The Hartree–Fock weight in triphenylene, from energy moments

Triphenylene, C₁₈H₁₂, has the SMILES c1ccc2c(c1)c1ccccc1c1ccccc21, whose order numbers its heavy atoms. It is held planar, with these (y, z) in Å and their images under y → −y: C1 (0.70, 3.70), C3 (−1.38, 2.50), C4 (−0.71, 1.26), C7 (1.44, −0.01), C8 (2.86, −0.05), C9 (3.56, −1.25), C10 (2.86, −2.46), C11 (1.47, −2.45), C12 (0.73, −1.24). Hydrogens lie on the outer bisectors, with C–H = 1.09 Å. Ĥ is the Coulomb Hamiltonian of 4 of its 18 valence π electrons (116 electrons in all are frozen) in 11 orbitals: π₈² π₉² of Hartree–Fock (RHF) in 6-31G, and the 9 virtual π combinations closest to the STO-3G space. Its rounded integrals define a finite-basis problem, not the continuum one. Energies are in mEh, with totals counted from E(RHF) = −688.417 Eh. The Fock levels are π₈ −284 (12% each on C16 and C9), π₉ −283 (13% each on C4 and C5), π₁₀ 163, π₁₁ 163, π₁₂ 205, π₁₃ 274 (12% each on C17 and C8), π₁₄ 276 (14% each on C3 and C6), π₁₅ 298, π₁₆ 437 (11% each on C16 and C9), π₁₇ 440 (13% each on C1 and C2) and π₁₈ 535 (11% each on C4 and C5). Percentages are uncertified weights of orbitals on atoms and, below, of vectors in excitations i → a of the RHF determinant (only the largest are listed).

ψ is the lowest of 620 ¹A₁ states (in C₂v), with energy E₀. Bound w = |⟨Φ|ψ⟩|², for the RHF determinant Φ, from its Lanczos coefficients a_k (diagonal) and b_k, which encode its energy moments, and a sharp floor under the second level. Bounds are rounded outwards. Widths are taken from the printed bounds; other table entries, intermediate steps and diagnostics use unrounded values.

As exceptions, (V/D)², the share of the variance and the share of the slack come from the printed numbers.

The second ¹A₁ level (48% π₈ → π₁₀), rounded down, is β = 246. A verified Cholesky factorization of Ĥ − β plus a rank-one term proves that only ψ lies below it (this step needs the whole matrix, and is not timed below). So w is Φ's whole weight below 246. These are the heaviest excitations in ψ, each with the norm V and mean energy D of its part of ĤΦ, and the first-order weight (V/D)² (all uncertified):
excitation | coupling V | energy D | (V/D)² | weight in ψ
π₈ π₉ → π₁₀ π₁₁ | 51 | 616 | 0.0069 | 0.0055
π₈² → π₁₁² | 32 | 557 | 0.0033 | 0.0022
π₉² → π₁₀² | 32 | 557 | 0.0033 | 0.0022
π₈ π₉ → π₁₂ π₁₅ | 33 | 802 | 0.0017 | 0.0012
π₈ π₉ → π₁₃ π₁₄ | 30 | 838 | 0.0013 | 0.00090

Their V² make up 42% of the variance, b₁² = 125.99². With a₁ = 0, Cantelli's inequality gives w ≥ 246²/(246² + 125.99²) ≈ 0.792. Next, a₂ = 1005.85, so the Ritz values are 502.925 ∓ √(502.925² + 125.99²) = −15.54 and 1021.39. As E₀ is below the first, averaging (Ĥ − 1021.39)² in Φ gives w ≤ (125.99² + 1021.39²)/1036.93² ≈ 0.986 (Gauss). For the other side, the pivots of the Lanczos matrix minus β start from d₁ = −246, with d₂ = 1005.85 − 246 + 125.99²/246 = 824.4. Closing the chain with a* = β + b₂²/d₂ = 246 + 335.98²/824.4 = 382.9 makes β an eigenvalue, with the levels −21.2, 246 and 1164 (Gauss–Radau) and the lowest eigenvector (1, −0.1685, 0.1401). No spectrum with these moments has less weight below β (Chebyshev–Markov–Stieltjes), so w ≥ 1/(1 + 0.1685² + 0.1401²) ≈ 0.954.

Repeating this for 7 steps (3 ms to find a_k and b_k), the lowest levels also enclose E₀ (Lehmann, Ritz). The last column uses the uncertified w = 0.97985:
k | a_k | b_k | d_k | a* | E₀ ≥ | E₀ ≤ | w ≥ | w ≤ | width/(1 − w)
1 | 0 | 126 | −246 | 181 | −64.6 | 0 | 0.792 | 1 | 10
2 | 1006 | 336 | 824 | 383 | −21.3 | −15.5 | 0.954 | 0.986 | 1.6
3 | 1309 | 535 | 926 | 555 | −17.90 | −16.93 | 0.9742 | 0.9812 | 0.35
4 | 1834 | 678 | 1279 | 606 | −17.31 | −17.13 | 0.9787 | 0.9803 | 0.079
5 | 1540 | 625 | 934 | 664 | −17.215 | −17.177 | 0.97960 | 0.97999 | 0.019
6 | 1546 | 595 | 882 | 647 | −17.1963 | −17.1881 | 0.979797 | 0.979898 | 0.0050
7 | 1453 | 689 | 806 | 836 | −17.1931 | −17.1907 | 0.979838 | 0.979872 | 0.0017

At k = 3, 81% of the slack is in the lower bound, whose spectrum puts 0.010 at 246. The true second level has 0.00015, and the heaviest excited levels have 0.0017 at 490 (32% π₉² → π₁₀²), 0.0031 at 648 (45% π₈ π₉ → π₁₀ π₁₁) and 0.0025 at 859 (7.8% π₉² → π₁₅²), uncertified. Lowering β to 114 or 35 would leave w ≥ 0.959 or 0.876. Knowing E₀ = −17.19 would give Eckart's w ≥ 246/263.19 ≈ 0.934, and Gordon's w ≤ 1/(1 + (17.19/125.99)²) ≈ 0.982, and then [0.9757, 0.9802] at k = 2, [0.97922, 0.97994] at k = 3 and [0.97973, 0.97988] at k = 4.